Lehmann's bounds on two ¹Σ⁺ levels of FN¹⁴⁺ at R = 1 bohr

Two electrons move in the continuum around fixed nuclei: F and N are a distance R apart, where R = 1. In atomic units Ĥ = h₁ + h₂ + 1/r₁₂, with h = −∇²/2 − 9/r_F − 7/r_N. Energies omit the nuclear repulsion, 63/1 = 63. The point group is C∞v, of whose rotations about the z axis only multiples of 45° are used to sort the states. In the sector ¹Σ⁺ (totally symmetric), the levels are E₀ ≤ E₁ ≤ …, with each multiplet counted once. Enclose the lowest few together.

Energy bounds are rounded outwards (lower ones and ρ down, upper ones up), and certified gaps are rounded up. The height above E₀ and its percentage come from the printed bounds.

The states of h below −7.43 are counted by the eigenvalues above 1 of its Birman–Schwinger kernel. Expanding that in 1300 Sturmians, with a bound on the rest, shows that eigenvalue number 23 is at most 0.983, so there are only 22: 8×σ + 5×π + 2×δ. Gaussian orbitals |i⟩ approximate those, and 4×σ + 2×π more allow for correlation. Bounds on their residuals prove h ≥ Σ eᵢ|i⟩⟨i| − 7.43(1 − P), where P projects on all 30. These are the main ones used below, with their radius about the centre of charge, their mean inverse distance from each kind of centre (which shows where they sit) and their e:

orbital | √⟨r²⟩ | ⟨1/r_F⟩ | ⟨1/r_N⟩ | e
1σ | 0.473 | 9.00 | 1.00 | −47.560
2σ | 0.598 | 1.02 | 6.99 | −33.738
3σ | 0.496 | 2.24 | 1.86 | −19.317
4σ | 0.90 | 2.36 | 0.79 | −15.418
5σ | 1.1 | 0.84 | 1.89 | −12.646
6σ | 0.81 | 1.64 | 1.73 | −10.697

Without repulsion a configuration has its bare energy, the sum of its e. A state with an electron outside P is only known to lie above −47.560 − 7.43 = −54.990, a ceiling on every bound from these orbitals. Bazley's projection restores part of the repulsion: by Cauchy–Schwarz, 1/r₁₂ is at least the operator that is (Q r₁₂ Q)⁻¹ on a set Q of configurations and 0 elsewhere, so that replacement lowers every level.

Alone in Q, a configuration is lifted by 1/⟨r₁₂⟩, which is less than its true ⟨1/r₁₂⟩, while the others stay at their bare energies. The lowest few are:

sector | configuration | bare | ⟨r₁₂⟩ | bare + 1/⟨r₁₂⟩ | ⟨1/r₁₂⟩
¹Σ⁺ | (1σ)² | −47.560 − 47.560 = −95.120 | 0.2433 | −91.01 | 5.62
¹Σ⁺ | 1σ 2σ | −47.560 − 33.738 = −81.298 | 1.010 | −80.31 | 1.03
¹Σ⁺ | (2σ)² | −33.738 − 33.738 = −67.476 | 0.3146 | −64.30 | 4.36
¹Σ⁺ | 1σ 3σ | −47.560 − 19.317 = −66.877 | 0.6139 | −65.25 | 2.23
¹Σ⁺ | 1σ 4σ | −47.560 − 15.418 = −62.978 | 0.6117 | −61.34 | 2.29
¹Σ⁺ | 1σ 5σ | −47.560 − 12.646 = −60.206 | 1.355 | −59.47 | 0.832
¹Σ⁺ | 1σ 6σ | −47.560 − 10.697 = −58.257 | 0.8875 | −57.13 | 1.64

That projection supplies a ρ ≤ Eₙ. Take the lowest n Ritz functions ψ of K correlated Gaussians, with upper bounds λ and residuals r = (Ĥ − λ)ψ. If their matrix of (Ĥ − x)(Ĥ − ρ) has k negative eigenvalues, then at least k levels lie between x and ρ, so Eₙ₋ₖ > x. That is Lehmann's bound. Even with half its kinetic energy, h is certified to stay above −101. So with T the electrons' kinetic energy and any s > 0, Ĥ + c ≥ (T + s)/2 for c = 202 + s/2. Dividing the product by Ĥ + c gives a weighted bound, in which (ρ + c)μ takes the place of ‖r‖² when x is near λ, for a certified μ ≥ 2⟨r|(T + s)⁻¹|r⟩. For comparison, "one by one" estimates the gap from applying that to single functions from the top down, each taking as its ρ the better of the result for the level above and Bazley's bound on it.

¹Σ⁺ has 12·13/2 (σ⊗σ) + 7·8/2 (π⊗π) + 2·3/2 (δ⊗δ) = 109 configurations. With Q made from the lowest orbitals:

orbitals | size of Q | E₀ ≥ | E₁ ≥ | E₂ ≥
1 | 1 | −91.011 | −81.298 | −67.476
2 | 3 | −91.009 | −80.307 | −66.877
3 | 6 | −90.946 | −80.293 | −65.195
5 | 7 | −90.940 | −80.293 | −65.188
8 | 13 | −90.863 | −80.290 | −65.180
12 | 25 | −90.838 | −80.284 | −65.089
22 | 54 | −90.801 | −80.282 | −65.057
26 | 79 | −90.712 | −80.275 | −64.978
30 | 109 | −90.253 | −80.272 | −64.868

Take n = 2, ρ = −64.87, s = 50 and c = 227. In brackets is each Ritz value's gap to its weighted lower bound, with both rounded outwards:

K | λ₀ | λ₁ | seconds
8 | −88.919 (8.337) | −79.299 (14.402) | 0.3
16 | −89.494 (1.325) | −79.974 (2.459) | 0.6
32 | −89.571 (0.075) | −80.058 (0.409) | 1.3
64 | −89.5761 (0.0076) | −80.074 (0.024) | 3.3
128 | −89.57648 (0.00051) | −80.0752 (0.0014) | 9.3
256 | −89.576505 (0.000099) | −80.07530 (0.00027) | 31

At K = 256, the certified gaps compare with the estimates from the matrix's diagonal alone:

level | ‖r‖²/(ρ − λ) | unweighted gap | μ(ρ + c)/(ρ − λ) | weighted gap | one by one
E₀ | 33.2/24.706505 ≈ 1.3 | 1.4 | 1.48×10⁻⁵·162.13/24.706505 ≈ 9.7×10⁻⁵ | 0.000099 | 0.00023
E₁ | 30.7/15.20530 ≈ 2.0 | 2.1 | 2.36×10⁻⁵·162.13/15.20530 ≈ 0.00025 | 0.00027 | 0.00025

level | leading configurations (uncertified) | best enclosure | height above E₀
E₀ | (1σ)² over 99% | [−89.576604, −89.576505] | —
E₁ | 1σ 2σ over 99% | [−80.07557, −80.07530] | [9.500935, 9.501304] (±0.0019%)